The ground-state spin of Fe₈ as a sulfide-bridged singly bridged double cubane

All 8 sites are Fe³⁺ (s = 5/2). H = Σ J Sᵢ·Sⱼ over 13 bonds (model values, cm⁻¹):
J = 300 on 1–2, 1–3, 1–4, 2–3, 2–4, 3–4, 5–6, 5–7, 5–8, 6–7, 6–8, 7–8
J = 200 on 4–5
Without diagonalizing, which total spin from 0 to 20 has the least energy E(S)? M is the total Sᶻ.

Bounds are rounded outwards (lower ones down, upper ones up). Differences and the percentage come from the printed bounds.

Lieb–Mattis fails on the loop 1–2–3–1, with its 3 antiferromagnetic bonds. A best collinear state turns 2, 3, 5, 6 down and frustrates 1–4, 2–3, 5–6, 7–8, for an energy −23750 + 2×7500 = −8750 and |M| = 0.

S(A) sums the spins on the sites A, and a ⊗ b → c gives the sizes of two spins and of their sum. In a coupled state Sᵢ acts as gᵢS(A) (projection theorem), with g = 1 at first. Joining A to B adds the energy K times the product S(A)·S(B), where K = Σ J gᵢgⱼ over the bonds between them:
  Align S(3,5) to 5: g = 1/2.
  Align S(4,7) to 5: g = 1/2.
  S₁ with S₂, 5/2 ⊗ 5/2 → 0: product (0 − 8.75 − 8.75)/2 = −8.75, K = 300, energy −2625.
  S₆ with S₈, 5/2 ⊗ 5/2 → 0: product (0 − 8.75 − 8.75)/2 = −8.75, K = 300, energy −2625.
  S(3,5) with S(4,7), 5 ⊗ 5 → 0: product (0 − 30 − 30)/2 = −30, K = 2×300×(1/2)×(1/2) + 200×(1/2)×(1/2) = 200, energy −6000.
So min E ≤ −2×2625 − 6000 = −11250, with S = 0. A matrix-product state certifies E(0) ≤ −11414. Any sector with a lower bound above that is out.

Split H − 600M into solvable pieces, whose minima add up to a lower bound. M′ is a piece's own M:
  200 S₄·S₅ is least at 5/2 ⊗ 5/2 → 0: 200×(−8.75) = −1750
  150 S(1,2,3,4)² − 600M′ is least at spin 1: 150×2 − 600×1 = −300; likewise S(5,6,7,8)²
The pieces' fields total 600 on every site. Subtract the squares' s(s+1) terms, 10500. The sum is −1750 − 2×300 − 10500 = −12850, so at M = S, E(S) ≥ −12850 + 600S. That reaches −11414 at S ≈ 2.39, and excludes S ≥ 3.

A moment bound minimizes ⟨H⟩ requiring only ⟨O†O⟩ ≥ 0 for spin polynomials O of a given degree (at degree 3, scalars and vectors on connected sites), and that S² acts as S(S+1) in the moments used. Optimality adds two facts about a sector's lowest state: ⟨[H, Sᵢ·Sⱼ×Sₖ]⟩ = 0, and ⟨[O, [H, O]]⟩ ≥ 0 for O = Σ c Sᵢ·Sⱼ. Certified bounds on E(S) (costs are for S = 0), with a dash where one wasn't run:
S | multiplets | degree 1 (5 moments, <0.1 s) ≥ | degree 2 (37, <0.1 s) ≥ | + optimality (37, <0.1 s) ≥ | + degree 3 (111, 0.3 s) ≥ | trial ≤
0 | 2666 | −12251 | −11452 | −11452 | −11437 | −11414
1 | 7700 | −12101 | −11303 | −11301 | −11278 | −11264
2 | 11,900 | −11801 | −10997 | – | – | –
The spins not listed are already excluded.

Degree 1 removes none; degree 2 removes S = 1 and 2. E(0) is enclosed to 23 cm⁻¹ (0.20% of 11414). So the ground state has S = 0, as the collinear state suggests. The lowest level of another spin lies between −11278 + 11414 = 136 and −11264 + 11437 = 173 cm⁻¹ higher.

Uncertified, symmetrized ⟨Sᵢ·Sⱼ⟩ at S = 0 in the last relaxation (trial state in brackets), for one bond of each symmetry class: −3.16 (−2.92) on 1–2, −2.47 (−2.72) on 1–4, −6.49 (−6.37) on 4–5.